Temple's bound for H₅⁴⁺ as a piece of the body-centred cubic lattice

Nuclei 1–5, each of charge 1, are fixed at (0,1,1), (1,0,0), (1,0,2), (2,1,1) and (3,2,2), in units of 3/√3. An electron in ℝ³, at distances r₁, …, r₅ from them, has H = −½Δ − 1/r₁ − … − 1/r₅ in atomic units. We enclose its ground energy E from a trial function's mean ⟨H⟩ and variance σ².

Bounds are rounded outwards (lower ones down, upper ones up), and gaps come from the printed numbers. Each basis's ⟨H⟩ and Eckart's numerator are rounded up, and ρ and Eckart's denominator down.

The point group is C₁, and no two sites are equivalent. The distances, which the sums use unrounded, are
site | to 1 | to 2 | to 3 | to 4 | to 5 | others' charge/distance, summed | ⟨H⟩ in its 1s orbital
1 | 0 | 3 | 3 | 3.46 | 5.74 | 1.13 | −1.62
2 | 3 | 0 | 3.46 | 3 | 6 | 1.12 | −1.61
3 | 3 | 3.46 | 0 | 3 | 4.90 | 1.16 | −1.65
4 | 3.46 | 3 | 3 | 0 | 3 | 1.29 | −1.78
5 | 5.74 | 6 | 4.90 | 3 | 0 | 0.878 | −1.37

If ρ is at most the next level, then ⟨(H−E)(H−ρ)⟩ ≥ 0, so E ≥ ⟨H⟩ − σ²/(ρ − ⟨H⟩) once ⟨H⟩ < ρ. Birman–Schwinger with N Sturmian shells on each of the 5 sites and a bounded tail certifies these floors under the first three levels:
N | lowest | second | third | time
2 | −2.76 | −2.73 | −2.72 | 30 ms
4 | −2.00 | −1.80 | −1.75 | 50 ms
6 | −1.93 | −1.68 | −1.61 | 0.2 s
8 | −1.92 | −1.66 | −1.58 | 1.4 s
9 | −1.915 | −1.646 | −1.570 | 3.0 s
So take ρ = −1.65.

As a first trial function u, add up
e^(−0.1r₁²) + 4e^(−0.8r₁²);
5e^(−0.8r₂²);
e^(−0.1r₃²) + 5e^(−0.8r₃²);
3e^(−0.1r₄²) + 10e^(−0.8r₄²);
−e^(−0.1r₅²) + e^(−0.8r₅²).
With T = −½Δ and V = T − H, normalized u has ⟨T⟩ = 0.352, ⟨V⟩ = 2.145, ‖Tu‖² = 0.506, 2⟨Tu,Vu⟩ = 2.258 and ⟨V²⟩ = 5.346. So ⟨H⟩ is in [−1.794, −1.793] and σ² = ‖Hu‖² − ⟨H⟩² ≈ 0.506 − 2.258 + 5.346 − 3.216, from unrounded integrals, is at most 0.379, which gives E ≥ −1.794 − 0.379/0.143 ≥ −4.45.

Now give each site Gaussians with exponents 0.02×2.5ʲ, j = 0–31 for s, 1–10 for p, 1–6 for d and 2–4 for f; the interval integrals take 9.1 s. Temple uses the Ritz vector, and Lehmann's bound is Temple's maximized over the basis, which grows in j or in angular momentum, whichever gives the smaller σ². The split is the percentage of σ² within 0.12 of a site, from 0.12 to 1.2, and beyond 1.2 (uncertified).
basis | size | ⟨H⟩ | σ² ≤ | split | Temple | Lehmann | its gap/(−E)
s, j≤3 | 20 | −1.822 | 0.307 | 31/51/18 | −3.61 | −3.48 | 87%
s, j≤6 | 35 | −1.869 | 0.236 | 70/18/12 | −2.95 | −2.78 | 48%
s, j≤10 | 55 | −1.871 | 0.0859 | 47/19/34 | −2.26 | −2.21 | 18%
sp, j≤10 | 205 | −1.906 | 0.0404 | 88/3/9 | −2.07 | −2.06 | 8.1%
sp, j≤15 | 230 | −1.9067 | 0.00826 | 45/13/42 | −1.939 | −1.938 | 1.6%
spd, j≤15 | 380 | −1.9086 | 0.00411 | 91/2/7 | −1.925 | −1.924 | 0.81%
spd, j≤20 | 405 | −1.90864 | 0.000770 | 49/12/39 | −1.9117 | −1.9113 | 0.14%
spdf, j≤20 | 510 | −1.90873 | 0.000413 | 91/3/6 | −1.9104 | −1.9103 | 0.082%
spdf, j≤25 | 535 | −1.908737 | 7.65×10⁻⁵ | 54/14/32 | −1.90904 | −1.90899 | 0.013%
spdf, j≤31 | 565 | −1.908737 | 4.07×10⁻⁵ | 13/27/60 | −1.90890 | −1.90886 | 0.0064%
In the last row Temple's bound is 4.07×10⁻⁵/0.259 ≈ 0.00016 under ⟨H⟩, and beats the Sturmian floor −1.915.

Raising the top exponent from 1.8×10⁶ to 1.8×10⁸ divides σ² by 5.4 and lifts Temple's bound by 0.0014, while the unrounded ⟨H⟩ moves by less than 10⁻⁹. A missing cusp costs variance in proportion to (charge × ψ)² at the site. The best ψ has |ψ| = 0.21 at {1}, |ψ| = 0.21 at {2}, |ψ| = 0.24 at {3}, |ψ| = 0.37 at {4} and |ψ| = 0.040 at {5}, which, counting every site, predicts shares of 16%, 15%, 20%, 48% and 1% (rounded to total 100%); within 0.12 of the sites, the row spdf, j≤20 has 15%, 15%, 21%, 48% and 1%.

Leaving out some of the 565 functions moves the two unrounded bounds as follows:
left out | ⟨H⟩ rises by | Lehmann falls by
j>10 | 6.9×10⁻⁶ | 0.13
exponents up to 0.05 | 2.1×10⁻⁷ | 2.6×10⁻⁶
p | 0.0022 | 0.024
d | 0.0012 | 0.0096
f | 8.9×10⁻⁵ | 0.0010
those on {1} | 0.0075 | 0.0071
those on {2} | 0.0073 | 0.014
those on {3} | 0.010 | 0.019
those on {4} | 0.024 | 0.018
those on {5} | 0.00033 | 0.00086

The second level's floor from N = 2, −2.73, is under E itself and can't serve as ρ. With ρ = −1.8 from N = 4, Temple's last gap would be 0.00037 in place of 0.00016. Lehmann's method with two levels under ρ = −1.57 gives E ≥ −1.90883. Its floor for the second level, with the second Ritz value, puts that level in [−1.63537, −1.63502], which is [0.27336, 0.27381] above E. By Eckart's inequality, at most (⟨H⟩ − E)/(ρ − E) ≤ 9.3×10⁻⁵/0.258 ≤ 0.00037 of the last Ritz vector's squared norm lies outside the true state. Altogether −1.90883 ≤ E ≤ −1.908737.